Moment bounds for a linear bridge between two t₂g² ions

The cluster has eight orbitals and eight electrons, with model parameters in eV:
- ion A: orbitals xz, yz and xy at ε = −5, with yz raised by 0.5; U = 8, J = 1
- ligand L: orbitals x and y at ε = 0; no interaction
- ion B: orbitals xz, yz and xy at ε = −5; U = 8, J = 1
Each atom has Σ εᵢnᵢ + U Σ nᵢ↑nᵢ↓, plus Kanamori's (U − 5J/2)nᵢnⱼ − 2J Sᵢ·Sⱼ + J(c†ᵢ↑c†ᵢ↓cⱼ↓cⱼ↑ + h.c.) for each pair of its orbitals. The hopping −t Σσ (c†ᵢσ cⱼσ + h.c.) has t = 0.4 for A(xz)–L(x), A(yz)–L(y), B(xz)–L(x) and B(yz)–L(y).

E(S) is this finite model's lowest energy with total spin S, measured from −10 eV, the rounded minimum without hopping. Do high-degree operators on single atoms or bilinears between atoms give the better lower bound?

Bounds are rounded outwards (lower ones down, upper ones up, after a tiny safety margin that can shift even round values). Gaps and percentages come from the printed numbers, and those marked ≤ are rounded up.

Writing n(s) for n electrons with spin s, the interacting atoms have these lowest energies at and near their fillings:
- A: 1(1/2) at −5; 2(0) at −3; 2(1) at −5; 3(1/2) at 3.382; 3(3/2) at 0.5
- B: 1(1/2) at −5; 2(0) at −3; 2(1) at −5; 3(1/2) at 3; 3(3/2) at 0

Without hopping, a lowest state has 2(1) on A, 4(0) on L and 2(1) on B, at −5 − 5. With it, numerical eigenvectors give E(0) ≤ −0.1420, E(1) ≤ −0.1422, E(2) ≤ −0.1425, E(3) ≤ 4.9367 and E(4) ≤ 10.5001. For certified lower bounds we minimize ⟨H⟩ over symmetric moments that make ⟨X†Y⟩ positive semidefinite for X and Y in one list for the whole cluster, in a state annihilated by Σnᵢ − 8, by the total Sᶻ − S and S⁺, and by operators that lead to an impossible sector. The list always has 1, c, c† and the bilinears within each atom.

One route adds the bilinears between atoms, which gives the D, Q and G conditions. The other makes each interacting atom's density matrix positive, and adds the spin-½ parts of its cubic operators c†cc and quintic ones c†c†ccc, with adjoints, in which just one orbital, a hopping one, appears an odd number of times. For example, with A's orbitals numbered in order, the commutator of c₁↑ with that atom's energy is −5c₁↑ + 8n₁↓c₁↑ + 5n₂↑c₁↑ + 6n₂↓c₁↑ − S⁻₂c₁↓ + c†₁↓c₂↓c₂↑ + 5n₃↑c₁↑ + 6n₃↓c₁↑ − S⁻₃c₁↓ + c†₁↓c₃↓c₃↑. Sets that were too large or didn't converge for S = 1 are left out.

constraints | moments for each S | seconds | E(0) ≥ | E(1) ≥ | E(2) ≥ | gap/|E(1)|
atomic density matrices | 182, 378, 378 | 0.8 | −0.247 | −0.2299 | −0.1939 | 62%
those + cubic | 336, 686, 686 | 1.5 | −0.1669 | −0.1623 | −0.1436 | 14%
those + cubic + quintic | 1742, 3498, 3498 | 50 | −0.1627 | −0.1579 | −0.1428 | 11%
DQG | 280, 678, 678 | 1.9 | −0.1447 | −0.1449 | −0.1430 | 1.9%
DQG + atomic density matrices | 338, 798, 798 | 2.6 | −0.1437 | −0.1444 | −0.1429 | 1.5%

For the triplet, which hopping takes down to −0.142 eV, the atomic route leaves 5.8 times the gap that DQG does. These are some uncertified optimal moments for S = 1, each rounded on its own, where a hop is Σσ (c†c + h.c.).

mean of | first row | with cubic | DQG | last row | trial state, symmetrized
electrons in A(xz) | 0.993 | 0.999 | 1.002 | 1.002 | 1.002
electrons in A(yz) | 0.012 | 0.014 | 0.009 | 0.009 | 0.008
electrons in A(xy) | 1.000 | 1.000 | 1.000 | 1.000 | 1.000
electrons in L(x) | 1.976 | 1.988 | 1.991 | 1.991 | 1.988
electrons in L(y) | 1.980 | 1.984 | 1.985 | 1.986 | 1.990
electrons in B(xz) | 0.535 | 0.394 | 0.459 | 0.413 | 0.010
electrons in B(yz) | 0.504 | 0.622 | 0.554 | 0.599 | 1.002
electrons in B(xy) | 1.000 | 1.000 | 1.000 | 1.000 | 1.000
spin squared on A | 2.009 | 2.014 | 2.009 | 2.009 | 2.008
spin squared on B | 2.068 | 2.019 | 2.012 | 2.011 | 2.010
hop A(xz)–L(x) | 0.271 | 0.124 | 0.091 | 0.091 | 0.089
hop A(yz)–L(y) | 0.290 | 0.267 | 0.256 | 0.256 | 0.253
hop L(x)–B(xz) | 0.343 | 0.234 | 0.196 | 0.204 | 0.275
hop L(y)–B(yz) | 0.240 | 0.199 | 0.177 | 0.168 | 0.089
spin product of A and B | −1.021 | −1.002 | −1.000 | −1.000 | −1.000

Scaling every hopping changes the comparison as follows.

S | factor | E(S) ≤ | with cubic | gap | DQG | gap
0 | 0.25 | −0.00895 | −0.0103 | 15% | −0.00911 | 1.8%
0 | 0.5 | −0.03575 | −0.0413 | 16% | −0.03635 | 1.7%
0 | 2 | −0.5548 | −0.689 | 24% | −0.5674 | 2.3%
0 | 4 | −2.0600 | −2.780 | 35% | −2.1276 | 3.3%
1 | 0.25 | −0.00895 | −0.00993 | 11% | −0.00911 | 1.8%
1 | 0.5 | −0.03575 | −0.0400 | 12% | −0.03637 | 1.7%
1 | 2 | −0.5570 | −0.670 | 20% | −0.5694 | 2.2%
1 | 4 | −2.0879 | −2.715 | 30% | −2.1558 | 3.3%
2 | 0.25 | −0.008953 | −0.008961 | ≤0.09% | −0.008986 | ≤0.37%
2 | 0.5 | −0.035777 | −0.035862 | 0.24% | −0.03590 | 0.34%
2 | 2 | −0.5615 | −0.5725 | 2.0% | −0.5642 | 0.48%
2 | 4 | −2.1674 | −2.270 | 4.7% | −2.1831 | 0.72%